A Delsarte–Yudin test of a cyclic code of length 42 and dimension 8 over GF(2) as a ground state of 1/r⁴ on S⁴¹

N = 256 classical particles lie on the unit sphere in ℝ⁴², and r is the chord between two. The energy E sums 1/r⁴ over all 32640 pairs, and E₀ is its minimum. The candidate is the sequences of length 42 over GF(2) that obey the linear recurrence with characteristic polynomial z⁸ + z⁷ + z⁵ + 1, with each symbol replaced by ±1 and the whole vector normalized.

Bounds are rounded outwards (lower ones down, upper ones up). Unlike other decimals, differences from a bound (also as percentages) use its printed value, and shares of the slack are rounded so that they add up.

Words that differ in w places have the inner product 1 − (1/21)w. The code is linear, and listing it gives each word's partners as 21 at w = 16, 42 at w = 18, 128 at w = 21, 42 at w = 24, 21 at w = 26, 1 at w = 42.

With t = x·y = 1 − r²/2, a pair has f(t) = 1/(2 − 2t)². The zonal polynomials of S⁴¹ are P₁ = t, P₂ = (42t² − 1)/41, P₃ = (44t³ − 3t)/41, P₄ = (2024t⁴ − 264t² + 3)/1763, … Decimals are calculated from unrounded values, and then rounded.
t | partners n | f | P₂ | P₃ | P₄
−1 | 1 | 1/16 | 1 | −1 | 1
−5/21 | 21 | 441/2704 | 29/861 | 1115/379701 | −0.0030978
−1/7 | 42 | 49/256 | −1/287 | 103/14063 | −3709/4232963
0 | 128 | 1/4 | −1/41 | 0 | 3/1763
1/7 | 42 | 49/144 | −1/287 | −103/14063 | −3709/4232963
5/21 | 21 | 441/1024 | 29/861 | −1115/379701 | −0.0030978
So E/N = ½ Σ n f = 33.4311. The candidate's structure factors S_k = 1 + Σ n P_k are S₁ = 0, S₂ = 0, S₃ = 0, S₄ = 2.0141, so it's a 3-design. Any configuration's S_k are sums of squares, and for h = Σ c_k P_k,
2E/N = 256c₀ − h(1) + Σ n (f − h) + Σ_(k≥1) c_k S_k.
A bound needs h ≤ f and c₁, c₂, … ≥ 0.

In an ideal 3-design, the 255 partners would have Σt = −1, Σt² = 107/21, Σt³ = −1. Gauss quadrature puts them at the roots of 4473t² + 861t − 86, that is at −0.265, 0.0725, with weights 57.76, 197.24. Let h touch f nearby. The divided differences of f at −1/4, −1/4, 1/10, 1/10 are
order 0: 4/25, 4/25, 25/81, 25/81
order 1: 32/125, 172/405, 500/729
order 2: 976/2025, 544/729
order 3: 2752/3645
Newton's products expand as
t + 1/4 = 1/4 + P₁
(t + 1/4)² = 29/336 + (1/2) P₁ + (41/42) P₂
(t + 1/4)²(t − 1/10) = 11/3360 + (71/880) P₁ + (41/105) P₂ + (41/44) P₃
So h = 0.268071 + 0.557903 P₁ + (292904/382725) P₂ + (28208/40095) P₃. The slack f − h = (16/3645)(t + 1/4)²(t − 1/10)²(217 − 172t)/(1 − t)² is nonnegative on [−1, 1). Hence E₀/N ≥ (256c₀ − h(1))/2 ≈ (256 × 0.268071 − 1549/675)/2, and
33.165 ≤ E₀/N ≤ 33.432.

These bounds differ by 0.267, which is 26% of the 1.03 saved over random positions. Of the slack, 54.7% comes from t = −1, under 0.1% from t = −5/21, 4.4% from t = −1/7, 14.4% from t = 0, 2.6% from t = 1/7 and 23.9% from t = 5/21.

Lower degrees give 31.6 (degree 1, contacts at −0.004) and 32.43 (degree 2, contacts at −1, 0.016).